Building Bazley's bound for ¹Σ⁺, ³Σ⁺ and ³Π in LiHeH₂⁵⁺ (line with spacings R, 2R/3 and R, R = 1.25 bohr)

Two electrons move in the continuum around fixed nuclei: H(1), Li, He and H(2) lie on a line in that order, with spacings R, 2R/3 and R, where R = 1.25. In atomic units Ĥ = h₁ + h₂ + 1/r₁₂, with h = −∇²/2 − 1/r_H(1) − 3/r_Li − 2/r_He − 1/r_H(2). Energies omit the nuclear repulsion, 6/0.8333 + 2/1.25 + 3/1.25 + 2/2.0833 + 3/2.0833 + 1/3.3333 ≈ 13.900. The point group is C∞v, of whose rotations about the z axis only multiples of 45° are used to sort the states. In each of the sectors ¹Σ⁺ (totally symmetric), ³Σ⁺ and ³Π (transforming like x), the levels are E₀ ≤ E₁ ≤ …, with each multiplet counted once. Which configurations carry the lower bound on E₀?

Bounds are rounded outwards (lower ones down, upper ones up). Gaps and percentages come from the printed numbers.

The states of h below −1.69 are counted by the eigenvalues above 1 of its Birman–Schwinger kernel. Expanding that in 1540 Sturmians, with a bound on the rest, shows that eigenvalue number 16 is at most 0.968, so there are only 15: 7×σ + 3×π + δ. Gaussian orbitals |i⟩ approximate those, and 3×π + 5×σ + δ more, marked °, allow for correlation. Bounds on their residuals prove h ≥ Σ eᵢ|i⟩⟨i| − 1.69(1 − P), where P projects on all 28. These are the main ones used below, with their radius about the centre of charge, their mean inverse distance from each kind of centre (which shows where they sit) and their e:

orbital | √⟨r²⟩ | ⟨1/r_H(1)⟩ | ⟨1/r_Li⟩ | ⟨1/r_He⟩ | ⟨1/r_H(2)⟩ | e
1σ | 0.610 | 0.72 | 2.85 | 1.51 | 0.53 | −8.363
2σ | 0.943 | 0.62 | 1.42 | 2.00 | 0.78 | −5.425
1π | 1.23 | 0.58 | 1.03 | 0.94 | 0.52 | −3.763
3σ | 1.65 | 1.14 | 0.96 | 0.69 | 0.57 | −3.675
4σ | 1.9 | 0.49 | 0.77 | 0.86 | 1.21 | −2.975
5σ | 1.8 | 0.74 | 0.70 | 0.79 | 0.46 | −2.746
2π | 1.9 | 0.56 | 0.65 | 0.67 | 0.56 | −2.479
3π | 2.6 | 0.43 | 0.56 | 0.52 | 0.39 | −2.012
6σ | 3.0 | 0.53 | 0.54 | 0.43 | 0.35 | −1.880
8σ° | 2.0 | 0.52 | 1.22 | 0.89 | 1.02 | −1.388
9σ° | 1.7 | 0.82 | 1.05 | 1.91 | 0.60 | −1.236
5π° | 1.6 | 0.56 | 1.04 | 1.18 | 0.58 | −1.114
6π° | 1.7 | 0.58 | 1.39 | 1.01 | 0.48 | −0.617
10σ° | 2.0 | 0.74 | 1.27 | 1.02 | 0.66 | −0.514
11σ° | 1.9 | 1.31 | 1.68 | 0.88 | 0.66 | −0.271

Without repulsion a configuration has its bare energy, the sum of its e. A state with an electron outside P is only known to lie above −8.363 − 1.69 = −10.053, a ceiling on every bound from these orbitals. Bazley's projection restores part of the repulsion: by Cauchy–Schwarz, 1/r₁₂ is at least the operator that is (Q r₁₂ Q)⁻¹ on a set Q of configurations and 0 elsewhere, so that replacement lowers every level. A bound is set either by an eigenvalue of the matrix inside Q or by something left outside. Q starts from the lowest configuration. Each later step adds the lowest one outside if that holds the bound down, and otherwise the one that gains most at that step. The first few give a certificate: with their bare energies D on a diagonal and a rounded matrix M ≥ Q r₁₂ Q, completing squares in D + M⁻¹ − x leaves as many negative ones as there are eigenvalues below x. That is done with the exact M⁻¹ and shown rounded, without terms under 0.0005, and rounding M and x can leave it a little below the table's row for the same configurations. The conclusions use each table's last row, and not these short certificates.

¹Σ⁺ has 12·13/2 (σ⊗σ) + 6·7/2 (π⊗π) + 2·3/2 (δ⊗δ) = 102 configurations. From above, 256 correlated Gaussians give −15.0285, which leaves 1.6975 to recover from bare (1σ)².

added to Q | its bare energy | bound set by | E₀ ≥ | recovered
(1σ)² | −8.363 − 8.363 = −16.726 | Q's matrix | −15.368 | 80.0%
1σ 3σ | −8.363 − 3.675 = −12.038 | Q's matrix | −15.330 | 82.2%
(2σ)² | −5.425 − 5.425 = −10.850 | Q's matrix | −15.310 | 83.4%
1σ 10σ° | −8.363 − 0.514 = −8.877 | Q's matrix | −15.298 | 84.1%
1σ 6σ | −8.363 − 1.880 = −10.243 | Q's matrix | −15.279 | 85.2%
1σ 11σ° | −8.363 − 0.271 = −8.634 | Q's matrix | −15.261 | 86.3%
1σ 2σ | −8.363 − 5.425 = −13.788 | Q's matrix | −15.252 | 86.8%
all 102 |  | Q's matrix | −15.140 | 93.4%

For the first three, with x = −15.312:

rows of M | rows of M⁻¹, to four decimals | diagonal of D + M⁻¹ − x
0.737  −0.193  0.135 | 1.4259  0.1619  −0.1455 | 0.0119
−0.193  1.547  −0.170 | 0.1619  0.6756  0.0820 | 3.9496
0.135  −0.170  1.134 | −0.1455  0.0820  0.9114 | 5.3734

The quadratic form is about 5.373(v₃ − 0.027v₁ + 0.015v₂)² + 3.948(v₂ + 0.042v₁)² + 0.0011v₁². Outside Q nothing is below 1σ 2σ at −13.788, so E₀ ≥ −15.312, against the table's −15.310.

³Σ⁺ has 12·11/2 (σ⊗σ) + 6·5/2 (π⊗π) + 2·1/2 (δ⊗δ) = 82 configurations. From above, 256 correlated Gaussians give −12.8477, which leaves 0.9403 to recover from bare 1σ 2σ.

added to Q | its bare energy | bound set by | E₀ ≥ | recovered
1σ 2σ | −8.363 − 5.425 = −13.788 | Q's matrix | −12.957 | 88.4%
2σ 3σ | −5.425 − 3.675 = −9.100 | Q's matrix | −12.938 | 90.4%
1σ 4σ | −8.363 − 2.975 = −11.338 | Q's matrix | −12.923 | 92.0%
1σ 9σ° | −8.363 − 1.236 = −9.599 | Q's matrix | −12.917 | 92.6%
2σ 10σ° | −5.425 − 0.514 = −5.939 | Q's matrix | −12.912 | 93.2%
2σ 6σ | −5.425 − 1.880 = −7.305 | Q's matrix | −12.906 | 93.8%
1σ 8σ° | −8.363 − 1.388 = −9.751 | Q's matrix | −12.902 | 94.2%
all 82 |  | Q's matrix | −12.867 | 97.9%

For the first three, with x = −12.924:

rows of M | rows of M⁻¹, to four decimals | diagonal of D + M⁻¹ − x
1.203  −0.242  −0.253 | 0.8727  0.0979  0.1035 | 0.0087
−0.242  1.978  0.170 | 0.0979  0.5203  −0.0323 | 4.3443
−0.253  0.170  1.972 | 0.1035  −0.0323  0.5232 | 2.1092

The quadratic form is about 4.344(v₂ + 0.023v₁ − 0.007v₃)² + 2.109(v₃ + 0.049v₁)² + 0.0014v₁². Outside Q nothing is below 1σ 3σ at −12.038, so E₀ ≥ −12.924, against the table's −12.923.

³Π has 12·6 (σ⊗π) + 6·2 (π⊗δ) = 84 configurations. From above, 256 correlated Gaussians give −11.2737, which leaves 0.8523 to recover from bare 1σ 1π.

added to Q | its bare energy | bound set by | E₀ ≥ | recovered
1σ 1π | −8.363 − 3.763 = −12.126 | Q's matrix | −11.370 | 88.7%
1σ 3π | −8.363 − 2.012 = −10.375 | Q's matrix | −11.351 | 90.9%
1σ 6π° | −8.363 − 0.617 = −8.980 | Q's matrix | −11.335 | 92.8%
1π 3σ | −3.763 − 3.675 = −7.438 | Q's matrix | −11.328 | 93.6%
2σ 2π | −5.425 − 2.479 = −7.904 | Q's matrix | −11.325 | 94.0%
1π 5σ | −3.763 − 2.746 = −6.509 | Q's matrix | −11.322 | 94.3%
2σ 5π° | −5.425 − 1.114 = −6.539 | Q's matrix | −11.319 | 94.7%
all 84 |  | Q's matrix | −11.288 | 98.3%

For the first three, with x = −11.336:

rows of M | rows of M⁻¹, to four decimals | diagonal of D + M⁻¹ − x
1.323  −0.333  −0.162 | 0.8120  0.1495  0.1516 | 0.0220
−0.333  2.459  −0.641 | 0.1495  0.4852  0.2235 | 1.4462
−0.162  −0.641  1.500 | 0.1516  0.2235  0.7785 | 3.1345

The quadratic form is about 3.135(v₃ + 0.048v₁ + 0.071v₂)² + 1.430(v₂ + 0.097v₁)² + 0.0013v₁². Outside Q nothing is below 1σ 2π at −10.842, so E₀ ≥ −11.336, against the table's −11.335.

Taking out of the full Q every configuration with an orbital of one symmetry lowers the bounds by:

orbitals | ¹Σ⁺ | ³Σ⁺ | ³Π
σ | 1.586 (to bare (1σ)²) | 0.921 (to bare 1σ 2σ) | 0.838 (to bare 1σ 1π)
π | 0.041 | 0.008 | 0.838 (to bare 1σ 1π)
δ | 0.001 | under 0.001 | 0.009

The full bounds took 16 s. In the vector that attains each (uncertified), the slack comes from the projected repulsion and from replacing h by e. Those two parts reach from the unrounded bound up to that vector's own true energy, and so need not add up to the gap to the Gaussians' upper bound. That gap is also given relative to the ionization energy (the ion's ground energy, from a separate trial function, less this level's upper bound: −8.361 + 15.028 = 6.667 for ¹Σ⁺, −8.361 + 12.847 = 4.486 for ³Σ⁺, −8.361 + 11.273 = 2.912 for ³Π).

sector | leading weights | true − projected repulsion | ⟨h₁ + h₂⟩ − bare | gap
¹Σ⁺ | (1σ)² 0.984, 1σ 2σ 0.0058, 1σ 3σ 0.0047 | 1.6248 − 1.5094 = 0.1154 | 0.0090 | 0.1115 (1.7%)
³Σ⁺ | 1σ 2σ 0.992, 1σ 4σ 0.0045, 2σ 3σ 0.0010 | 0.9080 − 0.8955 = 0.0125 | 0.0080 | 0.0193 (0.43%)
³Π | 1σ 1π 0.983, 1σ 3π 0.011, 1σ 6π° 0.0020 | 0.8129 − 0.8021 = 0.0108 | 0.0065 | 0.0143 (0.49%)